An electron in a layer with a magnetic field: Temple and Lehmann bounds

In effective atomic units, H = −½ d²/dz² + 0.00125(z − 2.5)² acts in the 1D continuum region 0 < z < 10, with ψ = 0 on both walls. A magnetic field B = 0.05 lies in the plane of the walls, and the momentum along them centres its parabola at z = 2.5. Enclose E, the lowest level.

Bounds, including intermediate ones, are rounded outwards (lower ones down, upper ones up). Gaps and percentages come from the printed numbers.

If E < ρ ≤ E₂, the second level, then (H − E)(H − ρ) ≥ 0. That gives Temple's E ≥ ⟨H⟩ − variance/(ρ − ⟨H⟩) whenever ⟨H⟩ < ρ. Since 0.0078125 − 0.00625z + 0.00125z² ≥ 0, and the second level without it is at least 0.1973, E₂ ≥ 0.1973. Rounding down, take ρ = 0.19.

Put z = 10x and write ψ = f(x). On 0 < x < 1,
  Hf = [−16f″ + (25 − 200x + 400x²)f]/3200.
The measure is dx, and f needs f(0) = 0 and f(1) = 0. The first three basis functions are
  f₁ = x − x²,  Hf₁ = 1/100 + (1/128)x − (9/128)x² + (3/16)x³ − (1/8)x⁴
  f₂ = x² − x³,  Hf₂ = −1/100 + (3/100)x + (1/128)x² − (9/128)x³ + (3/16)x⁴ − (1/8)x⁵
  f₃ = x³ − x⁴,  Hf₃ = −(3/100)x + (3/50)x² + (1/128)x³ − (9/128)x⁴ + (3/16)x⁵ − (1/8)x⁶
i, j | ⟨fᵢ, fⱼ⟩ | ⟨fᵢ, Hfⱼ⟩ | ⟨Hfᵢ, Hfⱼ⟩
1, 1 | 1/30 | 93/44800 | 203129/1290240000
1, 2 | 1/60 | 299/268800 | 29321/286720000
2, 2 | 1/105 | 109/126000 | 353249/2365440000
1, 3 | 1/105 | 11/15750 | 75099/788480000
2, 3 | 1/168 | 5207/8064000 | ≈1.43935184e-4
3, 3 | 1/252 | 7961/14784000 | ≈1.60361697e-4

Alone, f₁ has ⟨H⟩ = 279/4480 ≈ 0.062277 and variance 8.4465e-4. Subtracting 8.4465e-4/0.12772 ≈ 0.006613 gives E ≥ 0.05566.
The 2×2 secular equation ε² − 0.290506ε + 0.0140739 ≈ 0 has roots 0.061441 and 0.22907 (rounded up), so E ≤ 0.061441. Lehmann's vector, which maximizes the Temple bound, is near
  f = 4f₁ − f₂ = 4x − 5x² + x³,
  Hf = 1/20 + (1/800)x − (37/128)x² + (105/128)x³ − (11/16)x⁴ + (1/8)x⁵,
with ⟨H⟩ = 12691/206400 ≈ 0.06149 and variance 7.372e-4. Subtracting 7.372e-4/0.1285 ≈ 0.00574 gives E ≥ 0.05575.
The 3×3 secular equation ε³ − 0.8208996ε² + 0.1674652ε − 0.007345060 ≈ 0 has roots 0.060458, 0.22831 and 0.53214 (rounded up), so E ≤ 0.060458. Lehmann's vector is near
  f = 6f₁ + 6f₂ − 7f₃ = 6x − 13x³ + 7x⁴,
  Hf = (699/1600)x − (159/200)x² + (83/128)x³ + (111/128)x⁴ − (33/16)x⁵ + (7/8)x⁶,
with ⟨H⟩ ≈ 0.060736 and variance 8.1523e-5. Subtracting 8.1523e-5/0.12926 ≈ 0.000631 gives E ≥ 0.060105.

More polynomials close the gap, which is given relative to Δ = E₂ − E ≈ 0.154:
functions | Ritz upper | Temple with Ritz's vector | Lehmann lower | gap/Δ | seconds
1 | 0.0623 | 0.0556 | 0.0556 | 0.044 | 0.001
2 | 0.0615 | 0.0555 | 0.0558 | 0.037 | 0.002
3 | 0.06046 | 0.05948 | 0.06013 | 0.0021 | 0.003
4 | 0.06040 | 0.06017 | 0.06028 | 7.8e-4 | 0.004
6 | 0.06038193 | 0.06038098 | 0.06038153 | 2.6e-6 | 0.007
8 | 0.0603819056 | 0.0603819026 | 0.0603819044 | 7.8e-9 | 0.01

The lower bound that each floor gives, with three functions (the last is min Hψ/ψ for a polynomial with one node):
floor | ρ | Lehmann
potential's minimum | 0.1973 | 0.060176
local energy | 0.214 | 0.060267
At ρ = 0.19, raising the lower bound from 0.06013 to 0.0603819044 closes 76% of the 3-function gap.

Local-energy bounds on the same level with ∂ψ/∂z = −σψ at z = 10:
σ | lower | upper
0 | 0.03919 | 0.03920
0.1 | 0.04383 | 0.04384
1 | 0.05517 | 0.05518
∞ (ψ = 0) | 0.06038 | 0.06039